A donor in a flat parabolic wire

The confinement has ω_x = 0.1. In effective atomic units and without spin, H = ½p² + 0.005x² − 1/r. Enclose E, the lowest level with even parity under x → −x and even parity under y → −y, in the 2D continuum.

Bounds, including intermediate ones, are rounded outwards (lower ones down, upper ones up), and each ε up to which W ≥ 0 is proved is rounded down. Gaps and percentages come from the printed numbers.

Expanded, H = H₀ − 1/r with H₀ = ½p² + 0.005x². Its normal modes have Ω = 0.1 along x, and motion along y is free. So its spectrum in the sector starts at E₀ = 0.05.

Dropping the harmonic terms leaves the Coulomb level n = 1/2, so E ≥ −2. Giving 0.49975p² to the attraction puts its level n = 1/2 at −2/0.9995. Then H₀ − 0.49975p² starts at 0.05·√0.0005 ≥ 0.001. Together, E ≥ −2.001. From above, the trial function e^(−λr) with n, abs(m) = 1/2, 0 has ⟨H⟩ = 0.5λ² − 2λ + 0.00375/λ², and λ = 2 gives E ≤ −1.999.

To prove E ≥ ε, show that H − ε has no negative eigenvalue. For a share t of the kinetic energy, write H − ε = [t(p² + λ²)/2 − 1/r] + W. The bracket is diagonal in the Sturmians, which are Coulomb functions with the common exponent λ and ⟨1/r⟩ = 1. Its entries are tλn − 1, with n = radial nodes + |m| + ½, so only the first few are negative. If W ≥ 0, then W ≥ WP(PWP)⁻¹PW for any projector P (Aronszajn), and with P on a few Sturmians that leaves a finite matrix.

Now P takes all Sturmians with n ≤ N. The upper bound is Rayleigh–Ritz's in the same shells, with its own λ, and both are checked in interval arithmetic.
N | functions | λ | t | lower | upper | gap/binding | seconds, given λ
1/2 | 1 | 2 | 0.9998 | −1.9990640 | −1.9990624 | 7.8e-7 | 0.008
The binding energy obeys 2.0490624 ≤ E₀ − E ≤ 2.0490640, and relative gaps use its lower end. The earlier lower bounds fall short of the best upper one by 0.046% (free atom) and 0.095% (shared kinetic energy). For a host like InAs (mass 0.023, permittivity 15) the energy unit is 2.78 meV, so this level lies about 5.70 meV below E₀.

At N = 1/2 and λ = 2, a small t leaves more Sturmians with tλn < 1, and a large t makes W ≥ 0 fail sooner:
t | 1/(tλ) | W ≥ 0 is proved up to ε = | lower
0.1 | 5.00 | −0.153 | none found
0.2 | 2.50 | −0.356 | none found
0.5 | 1.00 | −0.965 | −1.9990671
0.9998 | 0.500 | −1.999 | −1.9990640
0.9999 | 0.500 | −1.9993 | −1.999301

The best Ritz function's moments (uncertified), with the first trial's in brackets, are ⟨1/r⟩ ≈ 4.00 (4.00), ⟨x²⟩ ≈ 0.188 (0.188) and ⟨y²⟩ ≈ 0.188 (0.188).

Other levels, bounded the same way:
sector | level | lower | upper | level − E ≥ | ≤
odd in x, even in y | 1 | −0.1877 | −0.1876 | 1.8113 | 1.8115
even in x, odd in y | 1 | −0.2102 | −0.2101 | 1.7888 | 1.7890
odd in x, odd in y | 1 | −0.0013 | −0.0012 | 1.9977 | 1.9979

The sector's lowest level of H + gx² is concave in g, and its slope is the mean ⟨x²⟩. So the chords between lower bounds at ±g and E ≤ −1.9990624 enclose that mean.
g | lower at g | lower at −g | mean ≥ | ≤
0.002 | −1.9986905 | −1.9994381 | 0.1859 | 0.1879
0.0001 | −1.9990453 | −1.9990827 | 0.171 | 0.203
0.00002 | −1.9990603 | −1.9990678 | 0.10 | 0.27